Li₃Be¹²⁺ as two crossed pairs: a lower bound from the local energy, built term by term

An electron moves around these fixed nuclei, with positions (x, y, z) in bohr:
  1: charge 4 at (0.261, 0, 0.314)
  2: charge 3 at (−0.089, 0.35, −0.528)
  3: charge 3 at (−0.089, −0.35, −0.528)
  4: charge 3 at (−0.439, 0, 0.314)
E is the ground-state energy. In atomic units, without the constant repulsion between the nuclei, H = −∇²/2 + V, where V is the sum over the nuclei of −(charge)/(distance from the nucleus). Write Δ for ∇².
A variational calculation with many Gaussians gives E ≈ −19.61 (computed). The task is to prove a lower bound without a basis set.

Terms that are alike share a coefficient, and are written as sums:
  Σ is over all the nuclei
  Σ_A is over nucleus 1
  Σ_B is over nuclei 2 and 3
  Σ_C is over nucleus 4
  Σ_L is over the pair (2, 3), 0.70 apart
  Σ_M is over the pairs (1, 2) and (1, 3), 0.98 apart
  Σ_N is over the pairs (2, 4) and (3, 4), 0.98 apart
  Σ_T is over the triple (1, 2, 3)
  Σ_U is over the triples (1, 2, 4) and (1, 3, 4)
Inside a sum, a, b and d are the electron's distances from the first, second and third nucleus. So |∇a| = 1 and Δa = 2/a, and c = ∇a·∇b is the cosine of the angle between the directions to the two nuclei. Also r² = x² + y² + z².

The local energy of φ = exp(−S) is
  W = Hφ/φ = V + ΔS/2 − |∇S|²/2.
For any state ψ, integration by parts gives ⟨ψ|H − W|ψ⟩ = ∫|∇ψ − ψ∇φ/φ|²/2 ≥ 0, so E ≥ inf W (Barta's inequality). Here S must be finite inside the region. It may have cusps, but no kink across a surface, which would add a delta function to W. W is concave in the coefficients of S, so optimizing them is a convex problem with one constraint for each configuration, and only a few constraints are active. Adding a multiple of f to S changes W at the rate Δf/2 − ∇S·∇f. It can raise the best bound by at most its coefficient times the sum of these rates, weighted by the active constraints' Lagrange multipliers. Limits are for ε → 0⁺. Where W diverges, the constraint is that its leading coefficient is not negative, and the rates are those of that coefficient. The rates use the printed coefficients. Multipliers and optimized values are only computed. The multipliers add up to 1, apart from those where W diverges, and negligible ones are left out. “Proved” means that W ≥ the bound was verified for all configurations by interval arithmetic on boxes, with 1/r as a coordinate far away, and with each pole bounded through its coefficient. Proved bounds are rounded down, and the gaps and their percentages come from the bounds and E as printed.

Start with S = α Σ_A(a) + β Σ_B(a) + γ Σ_C(a), a product of orbitals on all the nuclei. W's poles at the nuclei must not be negative, so α ≥ 4, β ≥ 3 and γ ≥ 3. But far away all the ∇a are parallel, so |∇S|² tends to at least 169, and the best bound is only −169/2. S needs each cusp only near its own nucleus.

Each new term comes from a scan of simple ones, with additive constants sized from the variational calculation. Every candidate in turn is added, with all the coefficients roughly optimized, and one is picked by how close its bound comes to the computed E, with a penalty for a long formula. The other candidates shown are sampled afterwards, favouring those that gain, but leaving out any that beat it or nearly tie. Pairs of the candidates shown are tried too, though some may be skipped. A pair is kept only if it looks clearly better than those tried that include the term picked and have no tiny coefficient. The search also tries dropping a term that it added earlier, or changing any additive constant in it. These tries are reported only when they are adopted.

Round 1. About 340 candidates are tried for a term δf, including these:
  f = Σ_L(1/(a + b)), Δf = Σ_L(−2/(a(a + b)²) − 2/(b(a + b)²) + 4(1 + c)/(a + b)³).
  f = Σ_L(ln(a + b)), Δf = Σ_L(2/(a(a + b)) + 2/(b(a + b)) − 2(1 + c)/(a + b)²).
  f = Σ_L((a − b)²), Δf = Σ_L(12 − 4a/b − 4b/a − 4c).
  f = ln(2 Σ_A(exp(−2a)) + Σ_B(exp(−2a)) + Σ_C(exp(−2a))).
  f = Σ_L(ln(0.5 + ab)), Δf = Σ_L(2a/(b(0.5 + ab)) + 2b/(a(0.5 + ab)) + 2c/(0.5 + ab) − a²/(0.5 + ab)² − b²/(0.5 + ab)² − 2abc/(0.5 + ab)²).
With all the coefficients optimized again:
  f | best δ | bound
  Σ_L(1/(a + b)) | −0.37 | −67.4
  Σ_L(ln(a + b)) | 0.63 | −66.5
  Σ_L((a − b)²) | −1.7 | −50.4
  ln(2 Σ_A(exp(−2a)) + Σ_B(exp(−2a)) + Σ_C(exp(−2a))) | −2.8 | −20.3
  Σ_L(ln(0.5 + ab)) | 3.8 | −50.0
Keep ln(2 Σ_A(exp(−2a)) + Σ_B(exp(−2a)) + Σ_C(exp(−2a))), so that S = α Σ_A(a) + β Σ_B(a) + γ Σ_C(a) + δ ln(2 Σ_A(exp(−2a)) + Σ_B(exp(−2a)) + Σ_C(exp(−2a))).
With δ = −2.8, γ = −0.04, β = −0.08 and α = −0.22, E ≥ −20.34 is proved, which leaves a gap of 0.73 to the computed E.
At the optimum, the active constraints are:
  (1) (0.26, 0.22, 0.26), 0.23 from nucleus 1: multiplier 0.78
  (2) (−0.576, 0.001, 0.335), 0.14 from nucleus 4: multiplier 0.14
  (3) (−0.09, 0, 0.04), 0.44 from nucleus 4: multiplier 0.08

Round 2. About 340 candidates are tried for a term ηf, including these:
  f = 1/Σ(1/(1 + a)), for which, with m for the sum, ∇m = Σ((−1/(1 + a)²)∇a), Δm = Σ(2/(1 + a)³ − 2/(a(1 + a)²)) and Δf = 2|∇m|²/m³ − Δm/m².
  f = ln(0.5 + r²), Δf = 6/(0.5 + r²) − 4r²/(0.5 + r²)².
  f = ln(Σ_A(exp(−3a)) + 0.2 Σ_B(exp(−3a)) + Σ_C(exp(−3a))).
  f = ln(0.1 + r²), Δf = 6/(0.1 + r²) − 4r²/(0.1 + r²)².
  f = √(0.5 + r²), Δf = 3/√(0.5 + r²) − r²/((0.5 + r²)√(0.5 + r²)).
  f = Σ_T(abd/(a + b + d)²).
  f = ln(Σ(exp(−2a))), for which, with m for the sum, ∇m = Σ((−2 exp(−2a))∇a), Δm = Σ((4 − 4/a) exp(−2a)) and Δf = Δm/m − |∇m|²/m².
With all the coefficients optimized again:
  f | rates at (1), (2), (3) | weighted sum | best η | bound
  1/Σ(1/(1 + a)) | −0.053, −0.090, 0.32 | −0.028 | −9.2 | −20.18
  ln(0.5 + r²) | 0.59, −4.4, 5.6 | 0.29 | 0.55 | −20.26
  ln(Σ_A(exp(−3a)) + 0.2 Σ_B(exp(−3a)) + Σ_C(exp(−3a))) | 0.21, −4.9, −1.7 | −0.66 | −0.22 | −20.20
  ln(0.1 + r²) | −1.25, −8.88, 25.0 | −0.22 | no gain (meaning under about 1% of what is left to gain)
  √(0.5 + r²) | 0.41, −1.9, 2.0 | 0.21 | 1.6 | −20.08
  Σ_T(abd/(a + b + d)²) | −0.084, −0.37, −0.062 | −0.12 | −1.9 | −20.15
  ln(Σ(exp(−2a))) | 0.54, −0.74, −1.8 | 0.17 | 0.70 | −20.26
Keep √(0.5 + r²), so that S = α Σ_A(a) + β Σ_B(a) + γ Σ_C(a) + δ ln(2 Σ_A(exp(−2a)) + Σ_B(exp(−2a)) + Σ_C(exp(−2a))) + η√(0.5 + r²).
With η = 1.6, δ = −3.24, γ = −0.4, β = −0.48 and α = −1.08, E ≥ −20.11 is proved, which leaves a gap of 0.50.
At the optimum, the active constraints are:
  (1) (0.206, 0.146, 0.241), 0.17 from nucleus 1: multiplier 0.6
  (2) (−0.69, 0.15, 0.31), 0.29 from nucleus 4: multiplier 0.4

Round 3. About 340 candidates are tried for a term ζf, including these:
  f = Σ_M(1/(a² + b²)), Δf = Σ_M(−12/(a² + b²)² + 8a²/(a² + b²)³ + 8b²/(a² + b²)³ + 16abc/(a² + b²)³).
  f = ln(Σ_A(exp(−2a)) + 2 Σ_B(exp(−2a)) + Σ_C(exp(−2a))).
  f = z/√(0.5 + r²), Δf = 3r²z/((0.5 + r²)²√(0.5 + r²)) − 5z/((0.5 + r²)√(0.5 + r²)).
  f = Σ_T(ln(a + b + d)).
  f = ln(Σ(exp(−4a))), for which, with m for the sum, ∇m = Σ((−4 exp(−4a))∇a), Δm = Σ((16 − 8/a) exp(−4a)) and Δf = Δm/m − |∇m|²/m².
With all the coefficients optimized again:
  f | rates at (1), (2) | weighted sum | best ζ | bound
  Σ_M(1/(a² + b²)) | −7.8, 7.2 | −1.8 | −0.012 | −20.07
  ln(Σ_A(exp(−2a)) + 2 Σ_B(exp(−2a)) + Σ_C(exp(−2a))) | −2.3, 4.6 | 0.46 | 0.53 | −19.90
  z/√(0.5 + r²) | 0.22, −0.18 | 0.06 | 0.32 | −20.06
  Σ_T(ln(a + b + d)) | 2.4, −3.0 | 0.24 | 0.14 | −20.06
  ln(Σ(exp(−4a))) | −5.8, 6.9 | −0.72 | −0.12 | −20.02
Keep ln(Σ_A(exp(−2a)) + 2 Σ_B(exp(−2a)) + Σ_C(exp(−2a))), so that S = α Σ_A(a) + β Σ_B(a) + γ Σ_C(a) + δ ln(2 Σ_A(exp(−2a)) + Σ_B(exp(−2a)) + Σ_C(exp(−2a))) + η√(0.5 + r²) + ζ ln(Σ_A(exp(−2a)) + 2 Σ_B(exp(−2a)) + Σ_C(exp(−2a))).
With ζ = 0.5, η = 1.6, δ = −3.64, γ = −0.33, β = −0.374 and α = −1.2, E ≥ −19.92 is proved, which leaves a gap of 0.31.
At the optimum, the active constraints are:
  (1) (−0.557, 0.221, 0.443), 0.28 from nucleus 4: multiplier 0.46
  (2) (−0.08, 0, −0.03), 0.48 from nucleus 1: multiplier 0.41
  (3) (0.25, 0.2, 0.21), 0.23 from nucleus 1: multiplier 0.13
  (4) (0.261 + ε, 0, 0.314), on nucleus 1: εW → α − 1.58δ − 1.1ζ − 4 (to three digits), multiplier 0.83

Round 4. About 330 candidates are tried for a term κf, including these:
  f = Σ_A(1/(0.5 + a²)), Δf = Σ_A(8a²/(0.5 + a²)³ − 6/(0.5 + a²)²).
  f = Σ_N((a − b)²/(a + b)²), Δf = Σ_N(4(a − b)/(a(a + b)²) − 4(a − b)/(b(a + b)²) + 4(1 − c)/(a + b)² − 4(a − b)²/(a(a + b)³) − 4(a − b)²/(b(a + b)³) + 12(1 + c)(a − b)²/(a + b)⁴).
  f = Σ_L(1/(a + b)).
  f = y²/(0.05 + r²), Δf = 2/(0.05 + r²) − 14y²/(0.05 + r²)² + 8r²y²/(0.05 + r²)³.
  f = ln(0.03 Σ_A(exp(−4a)) + Σ_B(exp(−4a)) + Σ_C(exp(−4a))).
With all the coefficients optimized again:
  f | rates at (1), (2), (3), (4) | weighted sum | best κ | bound
  Σ_A(1/(0.5 + a²)) | 4.1, −0.87, −3.3, 0 | 1.1 | 0.021 | −19.883
  Σ_N((a − b)²/(a + b)²) | 5.1, 5.3, 1.4, 0 | 4.7 | 0.021 | −19.816
  Σ_L(1/(a + b)) | 1.36, −2.01, −0.0618, 0 | −0.21 | no gain
  y²/(0.05 + r²) | 0.044, 17, −4.9, 0 | 6.4 | 0.0011 | −19.890
  ln(0.03 Σ_A(exp(−4a)) + Σ_B(exp(−4a)) + Σ_C(exp(−4a))) | 4.7, −1.7, 2.0, −0.92 | 0.96 | 0.020 | −19.885
Keep Σ_N((a − b)²/(a + b)²), so that S = α Σ_A(a) + β Σ_B(a) + γ Σ_C(a) + δ ln(2 Σ_A(exp(−2a)) + Σ_B(exp(−2a)) + Σ_C(exp(−2a))) + η√(0.5 + r²) + ζ ln(Σ_A(exp(−2a)) + 2 Σ_B(exp(−2a)) + Σ_C(exp(−2a))) + κ Σ_N((a − b)²/(a + b)²).
With κ = 0.021, ζ = 0.5, η = 1.8, δ = −3.67, γ = −0.4, β = −0.432 and α = −1.248, E ≥ −19.82 is proved, which leaves a gap of 0.21.
At the optimum, the active constraints are:
  (1) (0.127, 0.296, 0.215), 0.34 from nucleus 1: multiplier 0.51
  (2) (−0.5333, 0.244, 0.389), 0.27 from nucleus 4: multiplier 0.33
  (3) (0, 0, −0.3), 0.43 from nuclei 2 and 3: multiplier 0.1
  (4) (0.22, 0, 0.29), 0.048 from nucleus 1: multiplier 0.05
  (5) (−0.4, 0, 0.31), 0.039 from nucleus 4: multiplier 0.01

Round 5. About 320 candidates are tried for a term νf, including these:
  f = Σ_U(1/(a + b + d)).
  f = Σ_M(ln(0.5 + (a − b)²)), Δf = Σ_M(4(a − b)/(a(0.5 + (a − b)²)) − 4(a − b)/(b(0.5 + (a − b)²)) + 4(1 − c)/(0.5 + (a − b)²) + 8(a − b)²(c − 1)/(0.5 + (a − b)²)²).
  f = Σ_A(√(0.5 + a²)), Δf = Σ_A(3/√(0.5 + a²) − a²/((0.5 + a²)√(0.5 + a²))).
  f = Σ_M((a − b)²), Δf = Σ_M(12 − 4a/b − 4b/a − 4c).
  f = ln(5 Σ_A(exp(−3a)) + Σ_B(exp(−3a)) + Σ_C(exp(−3a))).
  f = (x³ − 3xy²)/(0.5 + r²)³, Δf = −54x³/(0.5 + r²)⁴ + 162xy²/(0.5 + r²)⁴ + 48r²x³/(0.5 + r²)⁵ − 144r²xy²/(0.5 + r²)⁵.
  f = ln(0.7 Σ_A(exp(−3a)) + Σ_B(exp(−3a)) + Σ_C(exp(−3a))).
With all the coefficients optimized again:
  f | rates at (1), (2), (3), (4), (5) | weighted sum | best ν | bound
  Σ_U(1/(a + b + d)) | 0.756, 3.38, −1.59, −18.4, −20.1 | 0.22 | no gain
  Σ_M(ln(0.5 + (a − b)²)) | 3.7, 2.8, 5.6, −42, 0.050 | 1.3 | 0.0047 | −19.813
  Σ_A(√(0.5 + a²)) | 0.39, −1.8, 0.83, 1.9, 2.1 | −0.20 | −0.18 | −19.801
  Σ_M((a − b)²) | 5.3, 2.0, 4.4, −46, 0.86 | 1.5 | 0.014 | −19.805
  ln(5 Σ_A(exp(−3a)) + Σ_B(exp(−3a)) + Σ_C(exp(−3a))) | 1.73, 5.78, −0.692, −50.8, −37.5 | −0.19 | no gain
  (x³ − 3xy²)/(0.5 + r²)³ | 5.4, −0.64, 0, −0.36, 2.8 | 2.6 | 0.0022 | −19.810
  ln(0.7 Σ_A(exp(−3a)) + Σ_B(exp(−3a)) + Σ_C(exp(−3a))) | 2.5, 3.7, −2.3, −38, −58 | −0.21 | no gain
Keep Σ_A(√(0.5 + a²)), so that S = α Σ_A(a) + β Σ_B(a) + γ Σ_C(a) + δ ln(2 Σ_A(exp(−2a)) + Σ_B(exp(−2a)) + Σ_C(exp(−2a))) + η√(0.5 + r²) + ζ ln(Σ_A(exp(−2a)) + 2 Σ_B(exp(−2a)) + Σ_C(exp(−2a))) + κ Σ_N((a − b)²/(a + b)²) + ν Σ_A(√(0.5 + a²)).
With ν = −0.2, κ = 0.017, ζ = 0.4, η = 2.3, δ = −3.63, γ = −0.49, β = −0.556 and α = −1.294, E ≥ −19.805 is proved, which leaves a gap of 0.20.
At the optimum, the active constraints are:
  (1) (0.19, 0.33, 0.28), 0.34 from nucleus 1: multiplier 0.4
  (2) (0.05, 0, −0.37), 0.41 from nuclei 2 and 3: multiplier 0.3
  (3) (−0.51, 0.24, 0.4), 0.26 from nucleus 4: multiplier 0.24
  (4) (0.2, 0, 0.33), 0.063 from nucleus 1: multiplier 0.05
  (5) (−0.39, 0, 0.32), 0.049 from nucleus 4: multiplier 0.01

Round 6. About 310 candidates are tried for a term τf, including these:
  f = z/(0.5 + r²)², Δf = 24r²z/(0.5 + r²)⁴ − 20z/(0.5 + r²)³.
  f = Σ_L((a − b)⁴), Δf = Σ_L(8(a − b)³/a − 8(a − b)³/b + 24(1 − c)(a − b)²).
  f = y²/(0.5 + r²)², Δf = 2/(0.5 + r²)² − 28y²/(0.5 + r²)³ + 24r²y²/(0.5 + r²)⁴.
  f = Σ_B(√(0.05 + a²)), Δf = Σ_B(3/√(0.05 + a²) − a²/((0.05 + a²)√(0.05 + a²))).
  f = Σ_L(ln(0.5 + ab)).
  f = Σ_N(a/(a + b)), Δf = Σ_N(2/(a(a + b)) − 2(2 + c)/(a + b)² − 2a/(b(a + b)²) + 4a(1 + c)/(a + b)³).
  f = ln(Σ_A(exp(−8a)) + Σ_B(exp(−8a)) + 30 Σ_C(exp(−8a))).
With all the coefficients optimized again:
  f | rates at (1), (2), (3), (4), (5) | weighted sum | best τ | bound
  z/(0.5 + r²)² | −1.0, 11, 1.1, −13, −6.5 | 2.4 | 0.0043 | −19.795
  Σ_L((a − b)⁴) | 0.010, 0, 0.030, 0, 0 | 0.011 | no gain
  y²/(0.5 + r²)² | −4.4, 2.4, −0.32, 2.4, 1.8 | −0.98 | −0.0056 | −19.798
  Σ_B(√(0.05 + a²)) | −1.05, 4.99, −4.42, 1.23, 0.908 | 0.087 | no gain
  Σ_L(ln(0.5 + ab)) | −0.82, 2.2, −3.1, 0.54, 0.32 | −0.38 | −0.12 | −19.767
  Σ_N(a/(a + b)) | 0.43, 2.5, 0.80, −2.9, −34 | 0.63 | 0.014 | −19.796
  ln(Σ_A(exp(−8a)) + Σ_B(exp(−8a)) + 30 Σ_C(exp(−8a))) | 17, 14, 2.8, −64, −150 | 7.0 | 0.0039 | −19.783
Keep Σ_L(ln(0.5 + ab)), so that S = α Σ_A(a) + β Σ_B(a) + γ Σ_C(a) + δ ln(2 Σ_A(exp(−2a)) + Σ_B(exp(−2a)) + Σ_C(exp(−2a))) + η√(0.5 + r²) + ζ ln(Σ_A(exp(−2a)) + 2 Σ_B(exp(−2a)) + Σ_C(exp(−2a))) + κ Σ_N((a − b)²/(a + b)²) + ν Σ_A(√(0.5 + a²)) + τ Σ_L(ln(0.5 + ab)).
With τ = −0.1, ν = −0.32, κ = 0.01, ζ = 0.4, η = 2.6, δ = −3.654, γ = −0.562, β = −0.561 and α = −1.32, E ≥ −19.776 is proved, which leaves a gap of 0.17.

In all, S = −1.32 Σ_A(a) − 0.561 Σ_B(a) − 0.562 Σ_C(a) − 3.654 ln(2 Σ_A(exp(−2a)) + Σ_B(exp(−2a)) + Σ_C(exp(−2a))) + 2.6√(0.5 + r²) + 0.4 ln(Σ_A(exp(−2a)) + 2 Σ_B(exp(−2a)) + Σ_C(exp(−2a))) + 0.01 Σ_N((a − b)²/(a + b)²) − 0.32 Σ_A(√(0.5 + a²)) − 0.1 Σ_L(ln(0.5 + ab))
gives E ≥ −19.776. The gap is 0.85% of the binding energy, −E.